Certifying the spin gap of a C₁₈H₁₄ hydrocarbon with three hexagons in the Hubbard model

The molecule is C₁₈H₁₄, with the SMILES C=Cc1ccc2cc3ccc(C=C)cc3cc2c1. Its 18 carbons, numbered in that order, have one π orbital each, and the 20 bonds are 1–2–…–13, 14–15–16–17–18, 3–18, 6–17, 8–15 and 11–14. The Hamiltonian is H = −t Σ hᵢⱼ + U Σ nᵢ↑nᵢ↓, where hᵢⱼ = Σσ (c†ᵢσ cⱼσ + h.c.) hops along a bond. Here t = 1 and U = 3, so energies are in units of t.

For 18 π electrons in this finite lattice model, E(M) is the lowest energy with Sᶻ = M, that is, with total spin at least M. Is the ground state a singlet, and by what margin?

Bounds are rounded outwards (lower ones down, upper ones up). Gaps and ratios come from the rounded numbers.

The Hückel levels are ±2.4449, ±2.1358, ±1.7623, ±1.4142 (twice), ±1, ±0.8823, ±0.6622 and ±0.3720, so 18 free electrons close a shell below a gap of 0.7440. Atoms 1, 3, 5, 7, 9, 11, 13, 15 and 17 form one sublattice, against nine in the other, so Lieb's theorem gives S = 0, but not the size of the gap.

Free electrons have −24.18 at M = 0 and −23.43 at M = 1. With the interaction, matrix-product states of bond dimension 200 give E(0) ≤ −13.585 and E(1) ≤ −13.112.

The trial states suggest Δ = E(1) − E(0) ≈ 0.473, but a positive lower bound on Δ needs a lower bound on E(1) above −13.585. We minimize ⟨H⟩ over moments for which ⟨A†B⟩ is a positive semidefinite matrix, and verify the dual solution in interval arithmetic. The sector enters as ⟨A†Z⟩ = 0 for Z = Σnᵢ − 18 and, for M = 1, the total Sᶻ − 1. Moments are averaged over particle–hole conjugation and the twofold symmetry of H. Rung 0 draws A and B from 1, cᵢσ, nᵢ, nᵢ↑nᵢ↓, cᵢ↑cᵢ↓ and the spins Sᵢ, and each later rung adds a family, all together with adjoints, spin-rotated images and i ↔ j.

rung | added | moments | seconds | E(0) ≥ | E(1) ≥ | Δ ≥ | Δ ≤
0 | – | 375 and 660 | 0.4 | −24.176 | −23.432 | −9.847 | 11.064
1 | nᵢ↓cᵢ↑ on the 18 atoms | 488 and 895 | 0.7 | −14.867 | −14.536 | −0.951 | 1.755
2 | Sᶻᵢcⱼ↑ + S⁻ᵢcⱼ↓ on the 20 bonds | 985 and 1940 | 5.3 | −14.191 | −13.820 | −0.235 | 1.079
3 | c†ᵢσ cⱼσ′ and cᵢσ cⱼσ′ on the 20 bonds | 1685 and 3494 | 24 | −14.121 | −13.760 | −0.175 | 1.009

No rung proves Δ > 0: the last leaves 0.648 between the bounds on E(1), which is 1.4 times the expected gap. The differences of each rung's two lower bounds, 0.331, 0.371 and 0.361 from rung 1 on, are only estimates. At rung 2, a rotation-invariant mixture with only ⟨S²⟩ ≥ 2 has 985 moments and gives E(1) ≥ −14.191, a loss of 0.371.

Some uncertified moments at rung 3, beside the symmetry-averaged trial states', are:

moment | M = 0, optimum | M = 0, trial | M = 1, optimum | M = 1, trial
⟨Sᶻ₁⟩ | 0.000 | 0.000 | 0.096 | 0.068
⟨Sᶻ₂⟩ | 0.000 | 0.000 | 0.006 | −0.012
⟨Sᶻ₃⟩ | 0.000 | 0.000 | 0.039 | 0.041
⟨Sᶻ₄⟩ | 0.000 | 0.000 | 0.035 | 0.019
⟨Sᶻ₅⟩ | 0.000 | 0.000 | 0.063 | 0.087
⟨Sᶻ₆⟩ | 0.000 | 0.000 | 0.015 | −0.013
⟨Sᶻ₇⟩ | 0.000 | 0.000 | 0.119 | 0.195
⟨Sᶻ₁₄⟩ | 0.000 | 0.000 | 0.111 | 0.116
⟨h₁₂⟩ | 1.454 | 1.501 | 1.342 | 1.432
⟨h₂₃⟩ | 0.787 | 0.707 | 0.869 | 0.776
⟨h₃₄⟩ | 0.986 | 0.955 | 1.016 | 1.085
⟨h₃,₁₈⟩ | 1.139 | 1.216 | 0.987 | 0.964
⟨h₄₅⟩ | 1.263 | 1.314 | 1.182 | 1.135
⟨h₅₆⟩ | 0.972 | 0.928 | 0.990 | 1.031
⟨h₆₇⟩ | 1.067 | 1.077 | 1.007 | 0.943
⟨h₆,₁₇⟩ | 0.892 | 0.938 | 0.897 | 0.911

For other values of U the first rungs give these lower bounds on Δ.

U | E(0) ≤ | E(1) ≤ | difference | rung 1 | rung 2
1 | −19.998 | −19.342 | 0.656 | 0.297 | 0.470
2 | −16.472 | −15.902 | 0.570 | −0.357 | 0.118
4 | −11.302 | −10.924 | 0.378 | −1.391 | −0.528
8 | −6.381 | −6.205 | 0.176 | −1.739 | −0.804
16 | −3.314 | −3.227 | 0.087 | −1.195 | −0.535